Raising a lower bound with T1 and T2 operators, a few at a time: two Ga–H σ bonds and one empty orbital of gallane with its Ga–H4 bond stretched to 2.60 Å

Gallane (GaH₃, SMILES [GaH3]), with its Ga–H4 bond stretched from 1.57 to 2.60 Å. Bond lengths in Å: Ga–H3 1.57. We keep 4 electrons in 5 localized RHF/def2-SVP orbitals, and freeze the other 30. Filled in the mean field: 1 = σ(Ga–H3), 2 = σ(Ga–H4). Empty: 3 = p(Ga), 4 = σ*(Ga–H4), 5 = σ*(Ga–H3).

Let a_p and b_p remove an up and a down electron from orbital p, and E_pq = a_p†a_q + b_p†b_q. Then H = Σ h_pq E_pq + ½ Σ (pq|rs) (E_pq E_rs − δ_qr E_ps) is defined by these rounded integrals, with h_pq = h_qp and (pq|rs) = (qp|rs) = (rs|pq). Any others are set to zero. That can drop small repulsion integrals, apart from their mean field, which we add to h. With that and the rounding, this H is only a model of the active space. Energies are in millihartree.
h11 = −1453, h22 = −1137, h33 = −943, h44 = −949, h55 = −868, h12 = −35, h14 = −27, h15 = 51, h24 = −11, h25 = −48, h45 = −100
(11|11) = 538, (11|22) = 194, (11|33) = 285, (11|44) = 240, (11|55) = 464, (22|22) = 410, (22|33) = 222, (22|44) = 363, (22|55) = 210, (33|33) = 317, (33|44) = 254, (33|55) = 282, (44|44) = 359, (44|55) = 248, (55|55) = 437
(12|12) = 5, (13|13) = 23, (14|14) = 15, (15|15) = 111, (23|23) = 13, (24|24) = 112, (25|25) = 13, (34|34) = 16, (35|35) = 22, (45|45) = 18
(11|12) = −10, (11|14) = −14, (11|15) = −94, (11|24) = 48, (11|25) = 41, (11|45) = 5, (22|12) = 6, (22|14) = 25, (22|15) = 23, (22|24) = −79, (22|25) = −17, (22|45) = 26, (33|12) = 10, (33|14) = 3, (33|15) = 29, (33|24) = 49, (33|25) = 13, (44|12) = 7, (44|14) = 17, (44|15) = 26, (44|24) = −43, (44|25) = −8, (44|45) = 16, (55|12) = −6, (55|14) = −5, (55|15) = −85, (55|24) = 46, (55|25) = 33, (55|45) = 4
(12|14) = 7, (12|15) = 17, (12|24) = 9, (12|25) = 2, (12|45) = 5, (13|23) = 9, (13|34) = 6, (13|35) = 20, (14|15) = 9, (14|24) = −2, (14|25) = 2, (14|45) = 13, (15|24) = 7, (15|25) = −9, (15|45) = 2, (23|34) = 13, (23|35) = 8, (24|25) = 19, (24|45) = −10, (25|45) = 7, (34|35) = 4

E₀ is the lowest energy of this finite-basis H for N↑ = 2 up and N↓ = 2 down electrons. Write u_p = a_p†a_p and d_p = b_p†b_p for the occupations. ⟨H⟩ is linear in the moments, the expectation values of normal-ordered products, which make up the reduced density matrices (RDMs). As H is real, we can take the state to be real, so that a product and its adjoint have the same moment. We also average every state over exchanging up and down, so that ⟨d1⟩ = ⟨u1⟩ and so on. Minimizing ⟨H⟩ over all values of the moments that meet a chosen set of necessary conditions is a semidefinite program, and gives a lower bound (the variational 2-RDM method, or bootstrap).

The N-representability conditions that we impose are:
- Sum rules: ⟨(N↑ − 2)X⟩ = ⟨(N↓ − 2)X⟩ = 0, where X is 1, a_p†a_q or b_p†b_q.
- The square O†O has ⟨O†O⟩ ≥ 0 for every real combination O of the operators in a chosen basis, so that their moment matrix ⟨A†B⟩ is positive semidefinite. It has a block for each way of changing N↑ and N↓, up to exchanging them: a†a (with b†b and 1), a†b, aa, ba, a†a†, a†b†, a and a†. Complete blocks give the P (pair), Q (hole pair) and G (particle–hole) conditions.

For a cubic operator O, the three-body terms cancel in the anticommutator {O†, O} = O†O + OO†, which we take as its square. So ⟨{O†, O}⟩ ≥ 0 is one more condition on the same moments (Erdahl). Cubic operators in the basis get blocks of their own, with entries ⟨{A†, B}⟩. The blocks are a†aa (with b†ba) and b†aa, which if complete give the T2 condition, and aaa and baa, which give T1.

This H is small enough to diagonalize, so we do that first. To make a trial state, we take the main kets of the exact lowest state, and optimize and round their amplitudes. This trial state, which we don't normalize, gives an upper bound. In its kets, pq creates the singlet pair a_p†b_q† + a_q†b_p†, and pp creates a_p†b_p†.
ψ = 1000|11 22⟩ − 235|11 44⟩ − 100|22 55⟩ − 48|11 45⟩ + 28|11 24⟩ + 23|44 55⟩ − 22|22 33⟩ + 20|12 33⟩ − 14|12 44⟩ − 14|12 55⟩ − 13|11 33⟩ − 13|11 55⟩ − 13|22 45⟩ + 11|11 25⟩ − 9|22 44⟩ − 7|14 33⟩ + 6|14 55⟩ + 6|25 44⟩ + 6|33 44⟩ − 4|25 33⟩ − 3|15 24⟩ − 3|24 55⟩ + 3|33 45⟩ + 2|33 55⟩
Its energy is U ≈ −3507.258, and its correlation energy, counted from its first ket, is 41. The orbitals hold 1.98, 1.88, 0.00, 0.11 and 0.03 electrons. By the gap we mean U minus the lower bound, and by a gain or loss a rise or fall of the lower bound. We also use E₀ to judge our progress and decide when to stop.

We start with every linear and quadratic operator in the basis. The bound is then −3508.469.

At each step we look for single operators or small groups that would rule out the current minimizer, and shortlist them, mainly by cheap estimates that use ψ. We try each candidate by solving again, and keep the one that raises the bound most per operator. Those that we show or work through are picked afterwards: the winner, and a sample that favours large gains and violations. Choices are made before rounding, and ties or very near ties are broken arbitrarily. Gains, losses and computed bounds follow from the rounded gaps, so a very small gain or loss shows as zero. Moments, matrix entries, weights and other diagnostics are each rounded from unrounded values, so they can disagree in the last digits, or show as zero when small. Numbers are computed in floating point unless they are called proved. Proved bounds are rounded outwards, and the windows between them come from the printed numbers, as do percentages. By the minimizer we mean the optimal moments, taken near their analytic centre if they aren't unique.

In tables, O combines the new operators, and perhaps some already in the basis, so that its square has a negative average at the minimizer.

Steps 1 and 2, showing only what we keep:
step | gap | add | O | ⟨{O†, O}⟩ | in ψ | gain
1 | 1.211 | b1†a5a2, b2†a2a1, b2†a5a1, b4†a2a1 | b2†a5a1 + 0.3 b2†a2a1 + 0.1 b1†a5a2 − 0.04 b4†a2a1 | −0.0023 | 0.00065 | 0.241
2 | 0.970 | b1†a5a1 | b2†a5a1 + 0.8 b1†a5a1 + 0.1 b1†a5a2 − 0.05 b4†a2a1 | −0.0012 | 0.00028 | 0.068

If a square averages to −v at the minimizer, forcing it up to zero should raise the bound by about kv²/2, where k is its stiffness. A new operator often gains more than that, since it allows other squares too. One extra solve gives the stiffness of every square: 1/k = gᵀ(∇²Φ)⁻¹g, where g is the gradient of that average with respect to the independent moments, and Φ = −μ Σ log det is the interior-point solver's barrier, summed over the blocks and scalar inequalities, at the central path's point with μ = gap/200.

Step 3. The gap is 0.902. We try 26 candidates, and show 7.
(a) For A = b1†a4a2, B = b1†a5a2 and C = b5†a2a1,
⟨{A†, A}⟩ = ⟨u1⟩ − ⟨u1d2⟩ − ⟨u1d4⟩ + ⟨u2u4⟩ = 0.00210
⟨{A†, B}⟩ = −⟨d1a4†a5⟩ + ⟨u2a4†a5⟩ = −0.0099, ⟨{B†, B}⟩ = ⟨u1⟩ − ⟨u1d2⟩ − ⟨u1d5⟩ + ⟨u2u5⟩ = 0.061
⟨{A†, C}⟩ = ⟨a1†b1†b5a4⟩ = −0.015, ⟨{B†, C}⟩ = ⟨a1†b1†b5a5⟩ = −0.099, ⟨{C†, C}⟩ = ⟨u5⟩ + ⟨u1u2⟩ − ⟨u1d5⟩ − ⟨u2d5⟩ = 0.93
So O = A + 0.2B + 0.04C has ⟨{O†, O}⟩ = −0.00072, against 0.00040 in ψ.
Adding b1†a4a2 and b5†a2a1 would give the enlarged matrix the lowest eigenvalue −0.0012, whose eigenvector's square has stiffness 120000, which suggests a gain of 0.086. They gain 0.098, and separately they gain 0.003 and 0.003.
(b) The minimizer has ⟨d1a1†a4⟩ = 0.006 (0.000 in ψ; coefficient −56 in ⟨H⟩, counting every term with this moment) and ⟨d2a1†a2⟩ = 0.0020 (0.0010 in ψ; coefficient 24 in ⟨H⟩). For A = b1†a2a1, B = b2†a2a1, C = b1†a4a2 and D = b2†a4a1,
⟨{A†, A}⟩ = ⟨u1⟩ + ⟨u1u2⟩ − ⟨u1d1⟩ − ⟨u1d2⟩ = 0.00037
⟨{A†, B}⟩ = ⟨a1†a2⟩ − ⟨d1a1†a2⟩ − ⟨d2a1†a2⟩ = −0.00115, ⟨{B†, B}⟩ = ⟨u2⟩ + ⟨u1u2⟩ − ⟨u1d2⟩ − ⟨u2d2⟩ = 0.0017
⟨{A†, C}⟩ = ⟨d1a1†a4⟩ − ⟨u2a1†a4⟩ = 0.0004, ⟨{B†, C}⟩ = ⟨a1†b1†b4a2⟩ = 0.0010, ⟨{C†, C}⟩ = ⟨u1⟩ − ⟨u1d2⟩ − ⟨u1d4⟩ + ⟨u2u4⟩ = 0.0021
⟨{A†, D}⟩ = −⟨a1†b4†b2a2⟩ = −0.0002, ⟨{B†, D}⟩ = ⟨u1a2†a4⟩ − ⟨d2a2†a4⟩ = −0.0073, ⟨{C†, D}⟩ = −⟨a1†b1†b2a2⟩ = −0.007, ⟨{D†, D}⟩ = ⟨u2⟩ + ⟨u1u4⟩ − ⟨u1d2⟩ − ⟨u2d4⟩ = 0.061
So O = A + 0.8B − 0.3C + 0.1D has ⟨{O†, O}⟩ = −0.0011, against 0.00045 in ψ.
Adding b1†a2a1, b1†a4a2 and b2†a4a1 would give eigenvalue −0.0014 and stiffness 120000, so we expect 0.12. They gain 0.204, and separately they gain 0.035, 0.003 and 0.015.
Gains from other candidates: b1†a2a1 → 0.035; b3†a3a1 → 0.002; b4†a4a1 → 0.013; b4†a5a4 → 0.003; b1a3a1 and b5a5a3 → 0.043.
We keep b1†a2a1, b1†a4a2 and b2†a4a1.

Step 4. The gap is 0.698. We try 27 candidates, and show 11.
(a) The minimizer has ⟨u3⟩ = 0.0031 (0.0015 in ψ). For A = b5a3a1 and B = b5a3a2,
⟨{A†, A}⟩ = 1 − ⟨u1⟩ − ⟨u3⟩ − ⟨u5⟩ + ⟨u1u3⟩ + ⟨u1d5⟩ + ⟨u3d5⟩ = 0.00000
⟨{A†, B}⟩ = −⟨a1†a2⟩ + ⟨u3a1†a2⟩ + ⟨d5a1†a2⟩ = −0.0035, ⟨{B†, B}⟩ = 1 − ⟨u2⟩ − ⟨u3⟩ − ⟨u5⟩ + ⟨u2u3⟩ + ⟨u2d5⟩ + ⟨u3d5⟩ = 0.054
So O = A + 0.06B has ⟨{O†, O}⟩ = −0.00023, against 0.00030 in ψ.
Adding b5a3a1 and b5a3a2 would give eigenvalue −0.00023 and stiffness 690000, so we expect 0.018. They gain 0.020, though neither helps alone.
(b) The minimizer has ⟨u1u4⟩ = 0.0538 (0.0544 in ψ) and ⟨a1†b2†b4a2⟩ = −0.0009 (−0.0003 in ψ; coefficient 36 in ⟨H⟩). For A = b1†a4a1 and B = b2†a2a1,
⟨{A†, A}⟩ = ⟨u1⟩ + ⟨u1u4⟩ − ⟨u1d1⟩ − ⟨u1d4⟩ = 0.00015
⟨{A†, B}⟩ = −⟨a1†b2†b4a2⟩ = 0.00089, ⟨{B†, B}⟩ = ⟨u2⟩ + ⟨u1u2⟩ − ⟨u1d2⟩ − ⟨u2d2⟩ = 0.0018
So O = A − 0.4B has ⟨{O†, O}⟩ = −0.00027, against 0.00065 in ψ.
Adding b1†a4a1 would give eigenvalue −0.00062 and stiffness 76000, so we expect 0.015. It gains 0.026.
(c) The minimizer has ⟨a1†b1†b4a4⟩ = −0.016 (−0.009 in ψ; coefficient 30 in ⟨H⟩) and ⟨a1†b1†b5a4⟩ = −0.0143 (−0.0112 in ψ; coefficient 36 in ⟨H⟩). For A = b1†a4a2, B = b1†a5a2, C = b5†a2a1 and D = b4†a2a1,
⟨{A†, A}⟩ = ⟨u1⟩ − ⟨u1d2⟩ − ⟨u1d4⟩ + ⟨u2u4⟩ = 0.00269
⟨{A†, B}⟩ = −⟨d1a4†a5⟩ + ⟨u2a4†a5⟩ = −0.00994, ⟨{B†, B}⟩ = ⟨u1⟩ − ⟨u1d2⟩ − ⟨u1d5⟩ + ⟨u2u5⟩ = 0.0624
⟨{A†, C}⟩ = ⟨a1†b1†b5a4⟩ = −0.0143, ⟨{B†, C}⟩ = ⟨a1†b1†b5a5⟩ = −0.099, ⟨{C†, C}⟩ = ⟨u5⟩ + ⟨u1u2⟩ − ⟨u1d5⟩ − ⟨u2d5⟩ = 0.93
⟨{A†, D}⟩ = ⟨a1†b1†b4a4⟩ = −0.0158, ⟨{B†, D}⟩ = ⟨a1†b1†b5a4⟩ = −0.014, ⟨{C†, D}⟩ = ⟨a4†a5⟩ − ⟨d1a4†a5⟩ − ⟨d2a4†a5⟩ = 0.00, ⟨{D†, D}⟩ = ⟨u4⟩ + ⟨u1u2⟩ − ⟨u1d4⟩ − ⟨u2d4⟩ = 0.93
So O = A + 0.2B + 0.04C + 0.02D has ⟨{O†, O}⟩ = −0.00040, against 0.00034 in ψ.
Adding b5†a2a1 would give eigenvalue −0.00057 and stiffness 150000, so we expect 0.024. It gains 0.052.
Gains from other candidates: b1†a5a4 → 0.008; b2†a5a2 → 0.001; b3†a3a1 → 0.013; b4†a4a1 → 0.029; b4†a4a2 → 0.024; b5†a4a1 → 0.005; b5†a5a1 → 0.023; b5†a5a4 → 0.009.
We keep b5†a2a1, which takes two electrons from σ(Ga–H3) and σ(Ga–H4) and puts one into σ*(Ga–H3).

Step 5. The gap is 0.646. We try 26 candidates, and show 6.
The off-diagonal moments that lower the minimizer's energy most, relative to ψ, are ⟨d1a1†a5⟩ = 0.0017 (0.0003 in ψ; coefficient −376 in ⟨H⟩), ⟨a1†a4⟩ = 0.004 (0.001 in ψ; coefficient −108 in ⟨H⟩), ⟨a1†b1†b3a3⟩ = −0.029 (−0.022 in ψ; coefficient 46 in ⟨H⟩) and ⟨d1a1†a4⟩ = 0.004 (0.000 in ψ; coefficient −56 in ⟨H⟩).
The minimizer has ⟨u2a1†a4⟩ = 0.004 (0.000 in ψ; coefficient 64 in ⟨H⟩). For A = b1†a2a1, B = b2†a2a1, C = b2†a4a2 and D = b2†a4a1,
⟨{A†, A}⟩ = ⟨u1⟩ + ⟨u1u2⟩ − ⟨u1d1⟩ − ⟨u1d2⟩ = 0.00033
⟨{A†, B}⟩ = ⟨a1†a2⟩ − ⟨d1a1†a2⟩ − ⟨d2a1†a2⟩ = −0.00035, ⟨{B†, B}⟩ = ⟨u2⟩ + ⟨u1u2⟩ − ⟨u1d2⟩ − ⟨u2d2⟩ = 0.00187
⟨{A†, C}⟩ = ⟨a1†b2†b1a4⟩ = −0.00050, ⟨{B†, C}⟩ = −⟨u2a1†a4⟩ + ⟨d2a1†a4⟩ = −0.00086, ⟨{C†, C}⟩ = ⟨u2⟩ + ⟨u2u4⟩ − ⟨u2d2⟩ − ⟨u2d4⟩ = 0.00124
⟨{A†, D}⟩ = −⟨a1†b4†b2a2⟩ = −0.0001, ⟨{B†, D}⟩ = ⟨u1a2†a4⟩ − ⟨d2a2†a4⟩ = −0.0075, ⟨{C†, D}⟩ = ⟨u4a1†a2⟩ − ⟨d2a1†a2⟩ = 0.0020, ⟨{D†, D}⟩ = ⟨u2⟩ + ⟨u1u4⟩ − ⟨u1d2⟩ − ⟨u2d4⟩ = 0.062
So O = A + 0.6B + 0.6C + 0.06D has ⟨{O†, O}⟩ = −0.00037, against 0.00019 in ψ.
Adding b2†a4a2 would give eigenvalue −0.00048 and stiffness 110000, so we expect 0.013. It gains 0.034.
Other candidates:
add | lowest eigenvector of the enlarged matrix | eigenvalue −v | eigenvector's square in ψ | k | kv²/2 | gain
b1†a4a1 | 0.9 b1†a4a1 − 0.4 b1†a5a1 + 0.3 b1†a2a1 − 0.07 b2†a4a1 + … | −0.00050 | 0.00058 | 140000 | 0.018 | 0.027
b2†a5a4, b5†a5a2 | b5†a5a2 + 0.2 b2†a5a1 − 0.1 b1†a5a1 + 0.08 b2†a2a1 + … | −0.00050 | 0.00020 | 370000 | 0.046 | 0.052
b3†a3a2 | 0.9 b3†a3a2 − 0.4 b1†a4a2 + 0.2 b1†a2a1 − 0.08 b2†a5a1 + … | −0.00020 | 0.000018 | 200000 | 0.004 | 0.014
b4†a5a4, b5†a5a2, b5†a5a4 | 0.7 b5†a5a4 + 0.5 b4†a5a4 − 0.5 b5†a5a2 − 0.06 b1†a4a2 + … | −0.0012 | 0.00005 | 100000 | 0.072 | 0.085
b4a3a1, b5a3a1, b5a3a2 | b5a3a1 + 0.1 b4a3a1 + 0.07 b5a3a2 | −0.00044 | 0.00014 | 720000 | 0.070 | 0.057
We keep b2†a4a2, which takes two electrons from σ(Ga–H4) and σ*(Ga–H4) and puts one into σ(Ga–H4).

The dual solution is a certificate: it writes ⟨H⟩ as the bound plus nonnegative terms, such as weighted squares. A term's slack is its value in ψ, so the slacks add up to the gap and show where the bound, or ψ, falls short. In a tight certificate, an operator's square can therefore have a large weight only if the operator nearly annihilates ψ. A certificate's split into squares isn't unique, so squares that we quote in different places can come from different splits.

Step 6. The gap is 0.612. We try 26 candidates, and show 7.
Slack in each block or other part of the certificate, leaving out any that rounds to zero: a†a 0.25, a†b 0.08, aa 0.05, ba 0.08, a†b† 0.07, b†aa 0.08.
add | eigenvector | −v | in ψ | k | kv²/2 | gain
b1†a4a1 | 0.9 b1†a4a1 − 0.3 b2†a2a1 − 0.2 b1†a5a1 + 0.1 b1†a4a2 + … | −0.00047 | 0.00051 | 96000 | 0.011 | 0.023
b3†a3a1 | 0.7 b2†a5a1 − 0.5 b3†a3a1 + 0.4 b1†a5a1 + 0.1 b1†a2a1 + … | −0.00041 | 0.00012 | 160000 | 0.013 | 0.024
b3†a3a2 | 0.8 b3†a3a2 − 0.5 b1†a4a2 − 0.3 b2†a4a2 − 0.1 b1†a2a1 + … | −0.00036 | 0.000053 | 160000 | 0.010 | 0.013
b4†a5a4, b5†a5a2, b5†a5a4 | 0.7 b5†a5a4 + 0.5 b4†a5a4 − 0.5 b5†a5a2 − 0.06 b1†a4a2 + … | −0.0012 | 0.00006 | 100000 | 0.072 | 0.096
b5†a5a1 | 0.6 b1†a4a2 − 0.5 b1†a5a1 − 0.3 b5†a5a1 + 0.2 b2†a5a1 + … | −0.00021 | 0.00032 | 870000 | 0.019 | 0.030
b5†a4a2 | 0.7 b1†a5a1 + 0.6 b2†a5a1 + 0.3 b1†a2a1 + 0.3 b5†a4a2 + … | −0.000061 | 0.00018 | 1500000 | 0.003 | 0.010
b4a3a1, b5a3a1, b5a3a2 | b5a3a1 + 0.1 b4a3a1 + 0.07 b5a3a2 | −0.00042 | 0.00014 | 670000 | 0.059 | 0.047
We keep b4†a5a4, b5†a5a2 and b5†a5a4. The new certificate has b5†a5a2 in the square of b5†a5a4 − 0.66 b5†a5a2 + 0.49 b4†a5a4 + 0.34 b1†a2a1 + …, with weight 87, and its cross terms with b5†a5a2 supply 115 of the coefficient 184 of ⟨d5a2†a4⟩ in ⟨H⟩.

Step 7. The gap is 0.516. We try 21 candidates, and show 7.
Terms with most slack, taking at most one from each block: the square of a2†a4 + b2†b4 − 0.75 a1†a5 − 0.75 b1†b5 + … with weight 42 has 0.07; the square of a1†b1† + 0.35 a2†b2† + 0.16 a1†b2† + 0.16 a2†b1† + … with weight 254 has 0.05.
(a) The minimizer has ⟨a1†b2†b4a2⟩ = −0.0010 (−0.0003 in ψ; coefficient 36 in ⟨H⟩). For A = b1†a4a1, B = b2†a2a1 and C = b5†a2a1,
⟨{A†, A}⟩ = ⟨u1⟩ + ⟨u1u4⟩ − ⟨u1d1⟩ − ⟨u1d4⟩ = 0.00021
⟨{A†, B}⟩ = −⟨a1†b2†b4a2⟩ = 0.00104, ⟨{B†, B}⟩ = ⟨u2⟩ + ⟨u1u2⟩ − ⟨u1d2⟩ − ⟨u2d2⟩ = 0.0021
⟨{A†, C}⟩ = −⟨a1†b2†b4a5⟩ = 0.009, ⟨{B†, C}⟩ = ⟨a2†a5⟩ − ⟨d1a2†a5⟩ − ⟨d2a2†a5⟩ = −0.010, ⟨{C†, C}⟩ = ⟨u5⟩ + ⟨u1u2⟩ − ⟨u1d5⟩ − ⟨u2d5⟩ = 0.93
So O = A − 0.5B − 0.01C has ⟨{O†, O}⟩ = −0.00049, against 0.00061 in ψ.
Adding b1†a4a1 would give eigenvalue −0.00063 and stiffness 80000, so we expect 0.016. It gains 0.049.
(b) The minimizer has ⟨u3⟩ = 0.0028 (0.0015 in ψ). For A = b5a3a1, B = b4a3a1 and C = b5a3a2,
⟨{A†, A}⟩ = 1 − ⟨u1⟩ − ⟨u3⟩ − ⟨u5⟩ + ⟨u1u3⟩ + ⟨u1d5⟩ + ⟨u3d5⟩ = 0.00013
⟨{A†, B}⟩ = −⟨a4†a5⟩ + ⟨d1a4†a5⟩ + ⟨d3a4†a5⟩ = −0.0011, ⟨{B†, B}⟩ = 1 − ⟨u1⟩ − ⟨u3⟩ − ⟨u4⟩ + ⟨u1u3⟩ + ⟨u1d4⟩ + ⟨u3d4⟩ = 0.009
⟨{A†, C}⟩ = −⟨a1†a2⟩ + ⟨u3a1†a2⟩ + ⟨d5a1†a2⟩ = −0.0033, ⟨{B†, C}⟩ = ⟨a1†b4†b5a2⟩ = −0.001, ⟨{C†, C}⟩ = 1 − ⟨u2⟩ − ⟨u3⟩ − ⟨u5⟩ + ⟨u2u3⟩ + ⟨u2d5⟩ + ⟨u3d5⟩ = 0.054
So O = A + 0.1B + 0.06C has ⟨{O†, O}⟩ = −0.00021, against 0.00014 in ψ.
Adding b4a3a1, b5a3a1 and b5a3a2 would give eigenvalue −0.00023 and stiffness 420000, so we expect 0.011. They gain 0.011, though none of them helps alone.
Gains from other candidates: b2†a5a2 → 0.008; b2†a5a2, b4†a5a1 and b5†a4a1 → 0.078; b4†a4a1 → 0.020; b4†a5a1 and b5†a4a1 → 0.072; b4†a4a2 → 0.044.
We keep b1†a4a1, which takes two electrons from σ(Ga–H3) and σ*(Ga–H4) and puts one into σ(Ga–H3).

Step 8. The gap is 0.467. We try 20 candidates, and show 7.
(a) The minimizer has ⟨u2d3⟩ = 0.0016 (0.0008 in ψ) and ⟨u3d3⟩ = 0.0022 (0.0015 in ψ). For A = b3†a3a2 and B = b1†a2a1,
⟨{A†, A}⟩ = ⟨u3⟩ + ⟨u2u3⟩ − ⟨u2d3⟩ − ⟨u3d3⟩ = −0.00011
⟨{A†, B}⟩ = ⟨a1†b3†b1a3⟩ = −0.00023, ⟨{B†, B}⟩ = ⟨u1⟩ + ⟨u1u2⟩ − ⟨u1d1⟩ − ⟨u1d2⟩ = 0.0006
So O = A + 0.3B has ⟨{O†, O}⟩ = −0.00019, against 0.000009 in ψ.
Adding b3†a3a2 would give eigenvalue −0.00042 and stiffness 150000, so we expect 0.013. It gains 0.017.
(b) The minimizer has ⟨u2u5⟩ = 0.0087 (0.0097 in ψ) and ⟨u4d4⟩ = 0.0528 (0.0524 in ψ). For A = b4†a4a2, B = b5†a5a2 and C = b1†a4a1,
⟨{A†, A}⟩ = ⟨u4⟩ + ⟨u2u4⟩ − ⟨u2d4⟩ − ⟨u4d4⟩ = 0.00234
⟨{A†, B}⟩ = −⟨a4†b5†b4a5⟩ = −0.00222, ⟨{B†, B}⟩ = ⟨u5⟩ + ⟨u2u5⟩ − ⟨u2d5⟩ − ⟨u5d5⟩ = 0.00198
⟨{A†, C}⟩ = −⟨a1†b2†b1a4⟩ = 0.00041, ⟨{B†, C}⟩ = 0, ⟨{C†, C}⟩ = ⟨u1⟩ + ⟨u1u4⟩ − ⟨u1d1⟩ − ⟨u1d4⟩ = 0.0004
So O = A + B − 0.6C has ⟨{O†, O}⟩ = −0.00047, against 0.00012 in ψ.
Adding b4†a4a2 would give eigenvalue −0.00070 and stiffness 160000, so we expect 0.039. It gains 0.049.
Gains from other candidates: b2†a5a4 → 0.025; b3†a5a3 → 0.006; b4†a5a1 → 0.014; b5†a4a1 → 0.015; b4a3a1, b5a3a1 and b5a3a2 → 0.012.
We keep b4†a4a2, which takes two electrons from σ(Ga–H4) and σ*(Ga–H4) and puts one into σ*(Ga–H4). The new certificate has b4†a4a2 in the square of b2†a5a1 + 0.76 b1†a4a2 − 0.46 b4†a4a2 + 0.43 b1†a5a1 + …, with weight 110, and its cross terms with b4†a4a2 supply −77 of the coefficient −108 of ⟨a1†a4⟩ in ⟨H⟩.

Step 9. The gap is 0.418. We try 19 candidates, and show 8.
Slack by part: a†a 0.076, a†b 0.057, aa 0.034, ba 0.077, a†b† 0.045, b†aa 0.129.
add | eigenvector | −v | in ψ | k | kv²/2 | gain
b2†a5a4 | 0.7 b5†a5a2 − 0.5 b4†a4a2 + 0.5 b2†a5a1 − 0.05 b2†a5a4 + … | −0.00034 | 0.00019 | 340000 | 0.020 | 0.034
b2†a5a4, b4†a5a2, b5†a4a2 | 0.7 b5†a5a2 − 0.5 b4†a4a2 + 0.3 b5†a4a2 + 0.2 b4†a5a2 + … | −0.00058 | 0.000028 | 240000 | 0.040 | 0.090
b3†a3a2 | 0.8 b3†a3a2 − 0.4 b5†a5a2 − 0.3 b4†a4a2 + 0.2 b1†a2a1 + … | −0.00035 | 0.000010 | 210000 | 0.013 | 0.014
b4†a4a1 | 0.4 b1†a4a1 + 0.4 b4†a5a4 − 0.4 b1†a5a1 + 0.3 b4†a4a1 + … | −0.00023 | 0.00018 | 530000 | 0.014 | 0.022
b4†a5a1 | 0.5 b2†a5a1 − 0.4 b4†a5a1 + 0.4 b1†a2a1 + 0.4 b2†a2a1 + … | −0.00010 | 0.00011 | 570000 | 0.003 | 0.007
b4†a5a2 | 0.8 b2†a5a1 + 0.4 b1†a5a1 + 0.2 b2†a2a1 − 0.08 b4†a5a2 + … | −0.00013 | 0.00018 | 1100000 | 0.009 | 0.019
b5†a4a1 | 0.5 b1†a4a2 + 0.4 b4†a5a4 + 0.4 b2†a4a2 − 0.05 b5†a4a1 + … | −0.00012 | 0.00010 | 1600000 | 0.012 | 0.017
b5a3a1, b5a3a2 | b5a3a1 + 0.06 b5a3a2 | −0.000046 | 0.00030 | 420000 | <0.001 | 0.000
We keep b2†a5a4, which takes two electrons from σ*(Ga–H4) and σ*(Ga–H3) and puts one into σ(Ga–H4). To see why b4†a4a2 and b2†a5a4 go together, note that (b4†a4a2)†|11 45⟩ = (b2†a5a4)†|11 22⟩. These kets have amplitudes −48 and 1000 in ψ, so they cancel in the adjoint of b4†a4a2 + 0.048 b2†a5a4. Its square averages to 0.00027 in ψ, against 0.0024 for b4†a4a2 alone.

Step 10. The gap is 0.384. We try 17 candidates, and show 9.
Terms with most slack: the square of b2†a5a1 + 0.79 b1†a4a1 − 0.48 b4†a4a2 + 0.36 b1†a5a1 + … with weight 150 has 0.08; the square of a2†a4 + b2†b4 − 0.5 u2 − 0.5 d2 + … with weight 71 has 0.041; the square of a1†b1† + 0.33 a2†b2† + 0.11 a1†b2† + 0.11 a2†b1† + … with weight 272 has 0.041.
(a) The minimizer has ⟨u2d3⟩ = 0.0015 (0.0008 in ψ) and ⟨u3d3⟩ = 0.0021 (0.0015 in ψ). For A = b3†a3a2, B = b5†a5a2 and C = b2†a5a4,
⟨{A†, A}⟩ = ⟨u3⟩ + ⟨u2u3⟩ − ⟨u2d3⟩ − ⟨u3d3⟩ = −0.00016
⟨{A†, B}⟩ = −⟨a3†b5†b3a5⟩ = 0.00021, ⟨{B†, B}⟩ = ⟨u5⟩ + ⟨u2u5⟩ − ⟨u2d5⟩ − ⟨u5d5⟩ = 0.0021
⟨{A†, C}⟩ = 0, ⟨{B†, C}⟩ = −⟨a2†b2†b5a4⟩ = 0.044, ⟨{C†, C}⟩ = ⟨u2⟩ − ⟨u2d4⟩ − ⟨u2d5⟩ + ⟨u4u5⟩ = 0.93
So O = A − 0.7B + 0.03C has ⟨{O†, O}⟩ = −0.00044, against 0.00011 in ψ.
Adding b3†a3a2 would give eigenvalue −0.00039 and stiffness 290000, so we expect 0.022. It gains 0.023.
(b) The minimizer has ⟨u3d3⟩ = 0.0021 (0.0015 in ψ) and ⟨u2d3⟩ = 0.0015 (0.0008 in ψ). For A = b3†a3a2, B = b3†a4a3, C = b5†a4a2 and D = b4†a5a2,
⟨{A†, A}⟩ = ⟨u3⟩ + ⟨u2u3⟩ − ⟨u2d3⟩ − ⟨u3d3⟩ = −0.00016
⟨{A†, B}⟩ = −⟨u3a2†a4⟩ + ⟨d3a2†a4⟩ = −0.00046, ⟨{B†, B}⟩ = ⟨u3⟩ + ⟨u3u4⟩ − ⟨u3d3⟩ − ⟨u3d4⟩ = 0.0006
⟨{A†, C}⟩ = −⟨a3†b4†b3a5⟩ = 0.00008, ⟨{B†, C}⟩ = −⟨a2†b3†b5a3⟩ = 0.0003, ⟨{C†, C}⟩ = ⟨u5⟩ + ⟨u2u4⟩ − ⟨u2d5⟩ − ⟨u4d5⟩ = 0.0008
⟨{A†, D}⟩ = −⟨a3†b4†b3a5⟩ = 0.000, ⟨{B†, D}⟩ = 0, ⟨{C†, D}⟩ = −⟨a4†b4†b5a5⟩ = −0.005, ⟨{D†, D}⟩ = ⟨u4⟩ + ⟨u2u5⟩ − ⟨u2d4⟩ − ⟨u4d5⟩ = 0.06
So O = A + 0.5B − 0.3C − 0.02D has ⟨{O†, O}⟩ = −0.00057, against 0.000033 in ψ.
Adding b3†a3a2, b3†a4a3, b4†a5a2 and b5†a4a2 would give eigenvalue −0.00069 and stiffness 200000, so we expect 0.048. They gain 0.126.
Gains from other candidates: b2†a5a2, b3†a3a2 and b3†a4a3 → 0.075; b3†a4a3 → 0.007; b4†a5a1 → 0.012; b4†a5a2 → 0.023; b4†a5a2 and b5†a4a2 → 0.056; b5†a5a1 → 0.022; b4a3a1, b5a3a1, b3a5a1 and b5a3a2 → 0.006.
We keep b3†a3a2, b3†a4a3, b4†a5a2 and b5†a4a2. The new certificate has b4†a5a2 in the square of b5†a5a2 − 0.57 b4†a4a2 + 0.45 b5†a4a2 + 0.25 b4†a5a2 + …, with weight 119, and its cross terms with b4†a5a2 supply 35 of the coefficient 64 of ⟨d4a4†a5⟩ in ⟨H⟩.

Step 11. The gap is 0.258. We try 13 candidates, and show 8.
Slack by part: a†a 0.055, a†b 0.023, aa 0.023, ba 0.062, a†b† 0.030, b†aa 0.065.
Terms with most slack: the square of b2†a5a1 + 0.64 b1†a4a2 − 0.47 b4†a4a2 − 0.45 b1†a2a1 + … with weight 141 has 0.034; the square of a2†a4 + b2†b4 − 0.6 a1†a5 − 0.6 b1†b5 + … with weight 58 has 0.032; the square of a1†b1† + 0.26 a2†b2† − 0.13 a1†b5† − 0.13 a5†b1† + … with weight 288 has 0.031.
add | eigenvector | −v | in ψ | k | kv²/2 | gain
b1†a5a4 | 0.6 b5†a5a2 + 0.5 b5†a4a2 − 0.3 b4†a4a2 − 0.012 b1†a5a4 + … | −0.00010 | 0.00010 | 1500000 | 0.008 | 0.014
b3†a5a3 | 0.7 b3†a3a2 − 0.4 b5†a5a2 + 0.4 b3†a4a3 + 0.3 b3†a5a3 + … | −0.000042 | 0.000017 | 1100000 | 0.001 | 0.004
b4†a4a1 | 0.5 b5†a4a2 − 0.5 b5†a5a2 + 0.4 b1†a4a2 + 0.4 b4†a4a1 + … | −0.00022 | 0.000044 | 780000 | 0.019 | 0.030
b4†a5a1 | 0.6 b4†a5a1 − 0.4 b2†a2a1 + 0.4 b4†a5a4 − 0.4 b1†a2a1 + … | −0.00014 | 0.000067 | 660000 | 0.006 | 0.016
b4†a5a1, b5†a4a1 | 0.7 b4†a5a1 + 0.4 b5†a5a2 − 0.3 b4†a4a2 − 0.3 b2†a2a1 + … | −0.00033 | 0.000058 | 550000 | 0.030 | 0.058
b4†a5a1, b5†a4a1, b5†a5a1 | 0.7 b4†a5a1 + 0.4 b5†a5a2 − 0.3 b5†a5a1 − 0.3 b4†a4a2 + … | −0.00038 | 0.000074 | 590000 | 0.043 | 0.102
b5†a4a1 | 0.8 b5†a5a2 − 0.3 b1†a4a2 − 0.3 b4†a5a4 + 0.05 b5†a4a1 + … | −0.00015 | 0.000070 | 1100000 | 0.012 | 0.024
b5†a5a1 | 0.5 b5†a4a2 + 0.4 b1†a4a2 − 0.4 b5†a5a1 + 0.3 b4†a5a4 + … | −0.00023 | 0.000055 | 610000 | 0.016 | 0.028
We keep b4†a5a1, b5†a4a1 and b5†a5a1.

Step 12. The gap is 0.156. We try 8 candidates, and show 6.
Slack by part: a†a 0.038, a†b 0.019, aa 0.001, ba 0.035, a†b† 0.027, b†aa 0.036.
add | eigenvector | −v | in ψ | k | kv²/2 | gain
b1†a5a4 | 0.7 b5†a5a1 − 0.3 b4†a5a1 − 0.3 b1†a4a1 − 0.03 b1†a5a4 + … | −0.000082 | 0.000057 | 1800000 | 0.006 | 0.008
b1†a5a4, b4†a4a1 | 0.9 b4†a4a1 − 0.2 b4†a4a2 + 0.2 b5†a4a1 + 0.2 b4†a5a4 + … | −0.00027 | 0.000008 | 330000 | 0.012 | 0.033
b2†a5a2 | 0.5 b5†a5a2 + 0.5 b2†a5a2 − 0.4 b2†a5a1 + 0.3 b4†a5a1 + … | −0.00013 | 0.000074 | 430000 | 0.004 | 0.010
b3†a3a1 | 0.6 b2†a2a1 − 0.5 b3†a3a1 + 0.5 b2†a5a1 + 0.3 b1†a2a1 + … | −0.00010 | 0.000022 | 260000 | 0.001 | 0.005
b3†a5a3 | 0.7 b3†a3a2 + 0.5 b3†a5a3 + 0.4 b3†a4a3 + 0.2 b4†a5a1 + … | −0.000082 | 0.000010 | 890000 | 0.003 | 0.009
b4†a4a1 | 0.6 b4†a4a1 + 0.4 b5†a5a1 + 0.4 b4†a5a4 + 0.3 b5†a4a2 + … | −0.00016 | 0.000036 | 630000 | 0.008 | 0.011
We keep b1†a5a4 and b4†a4a1.

Step 13. The gap is 0.123. We try 5 candidates, and show 3.
add | eigenvector | −v | in ψ | k | kv²/2 | gain
b2†a5a2 | 0.5 b2†a5a2 + 0.5 b5†a5a2 − 0.5 b5†a5a1 − 0.4 b2†a5a1 + … | −0.00013 | 0.000025 | 630000 | 0.005 | 0.013
b3†a3a1 | 0.5 b3†a3a2 − 0.4 b3†a3a1 + 0.3 b2†a2a1 + 0.3 b2†a5a1 + … | −0.000049 | 0.0000060 | 1000000 | 0.001 | 0.004
b3†a5a3 | 0.6 b3†a3a2 + 0.5 b3†a5a3 + 0.4 b3†a4a3 − 0.3 b5†a5a1 + … | −0.00010 | 0.000002 | 1100000 | 0.006 | 0.012
We keep b2†a5a2, which takes two electrons from σ(Ga–H4) and σ*(Ga–H3) and puts one into σ(Ga–H4).

Step 14. The gap is 0.110. We try 4 candidates, and show 2.
Gains from some candidates: b3†a3a1 → 0.006; b3†a5a3 → 0.007.
We keep b3†a5a3, which takes two electrons from p(Ga) and σ*(Ga–H3) and puts one into p(Ga).

Step 15. The gap is 0.103. We try 3 candidates, and show 1.
Slack by part: a†a 0.009, a†b 0.007, ba 0.025, a†b† 0.033, b†aa 0.029.
Terms with most slack: the square of a1†b1† + 0.32 a2†b2† − 0.14 a1†b5† − 0.14 a5†b1† + … with weight 310 has 0.030; the square of b5†a5a1 − 0.7 b4†a5a1 − 0.67 b1†a4a2 − 0.67 b5†a5a2 + … with weight 145 has 0.014; the square of b5a5 + 0.6 b4a4 − 0.43 b5a1 − 0.43 b1a5 + … with weight 270 has 0.010.
Gains from some candidates: b3†a3a1 → 0.001.
A larger group can help where its members can't. So when progress is slow, we may also add many of a block's operators at once, and repeatedly drop those that the certificate needs least. Of the groups along the way that are small enough for one step (never over 14) and keep over 15% of the gain that the pruning starts with, we take the one that gains most per operator. Blocks that are hardly violated or lack fewer than four operators are left out. A dash means that the operators added gain too little to be worth pruning, or that pruning left no such group. In block a†aa the pruning starts from only 64 of the missing operators.
block | lowest eigenvalue if complete | missing operators | gain from all | group left by pruning | its gain | per operator
a†aa | −0.00031 | 175 | 0.080 | – | – | –
b†aa | −0.000023 | 23 | 0.001 | – | – | –
baa | −0.00019 | 50 | 0.052 | b3a3a1, b1a4a1, b1a5a1, b5a5a1, b2a4a2, b4a4a2, b1a5a2, b3a4a3, b3a5a3, b4a5a4, b5a5a4 | 0.024 | 0.0022
We keep b3a3a1, b1a4a1, b1a5a1, b5a5a1, b2a4a2, b4a4a2, b1a5a2, b3a4a3, b3a5a3, b4a5a4 and b5a5a4.

With 38 operators added, the bound is −3507.337 and the gap is 0.079. We stop here, because little is left to gain in this way.

To judge what completing one block would gain, we can add up kv²/2 over the negative eigenvectors that it would have at the last minimizer:
block | lowest eigenvalue | Σ kv²/2 | gain
a†aa | −0.00024 | 0.058 | 0.056
b†aa | −0.000025 | <0.001 | 0.001
aaa | 0 | 0 | 0.000
baa | −0.00015 | 0.018 | 0.028
Completing every cubic block would leave a gap of 0.018.

To see which of the first 14 choices still matter, we take each out of the final basis in turn:
operators | gain when added | loss if removed now
b1†a5a2, b2†a2a1, b2†a5a1, b4†a2a1 | 0.241 | 0.323
b1†a5a1 | 0.068 | 0.013
b1†a2a1, b1†a4a2, b2†a4a1 | 0.204 | 0.222
b5†a2a1 | 0.052 | 0.055
b2†a4a2 | 0.034 | 0.011
b4†a5a4, b5†a5a2, b5†a5a4 | 0.096 | 0.089
b1†a4a1 | 0.049 | 0.010
b4†a4a2 | 0.049 | 0.025
b2†a5a4 | 0.034 | 0.021
b3†a3a2, b3†a4a3, b4†a5a2, b5†a4a2 | 0.126 | 0.075
b4†a5a1, b5†a4a1, b5†a5a1 | 0.102 | 0.059
b1†a5a4, b4†a4a1 | 0.033 | 0.037
b2†a5a2 | 0.013 | 0.010
b3†a5a3 | 0.007 | 0.002

The sum-of-squares certificate for the conditions that we chose, rounded to rational numbers and verified in exact arithmetic, proves E₀ ≥ −3507.338. These are some of its main squares:
weight | operator | slack
261 | b1a5a1 − 0.67 b2a4a2 + 0.31 b1a5a2 − 0.26 b5a5a1 + … | 0.011
202 | b5†a5a2 + 0.72 b1†a2a1 − 0.3 b1†a4a1 − 0.29 b5†a5a4 + … | 0.006
152 | b2†a5a1 + 0.68 b1†a4a2 − 0.5 b3†a3a2 − 0.45 b5†a5a1 + … | 0.004
121 | b4†a4a1 − 0.49 b2†a2a1 + 0.39 b4†a5a4 − 0.36 b1†a2a1 + … | 0.001
114 | b5†a5a1 − 0.67 b4†a5a1 − 0.59 b3†a3a2 + 0.56 b4†a4a2 + … | 0.003
103 | b5†a5a4 − 0.52 b1†a4a2 − 0.48 b4†a4a2 − 0.45 b4†a5a1 + … | 0.002
Since b4†a5a1 takes an electron from the nearly empty σ*(Ga–H3), and its adjoint puts an electron into the nearly full σ(Ga–H3), both nearly annihilate ψ, and its square averages to only 0.0008 there.
Since b1†a4a2 puts an electron into the nearly full σ(Ga–H3), and its adjoint puts an electron into the nearly full σ(Ga–H4), both nearly annihilate ψ, and its square averages to only 0.0028 there.

With the trial state, we have proved −3507.338 ≤ E₀ ≤ −3507.257, a window of 0.081, or 0.20% of ψ's correlation energy. Our earlier diagonalization gave E₀ ≈ −3507.276, so the lower bound is off by 0.062 and the upper by 0.019.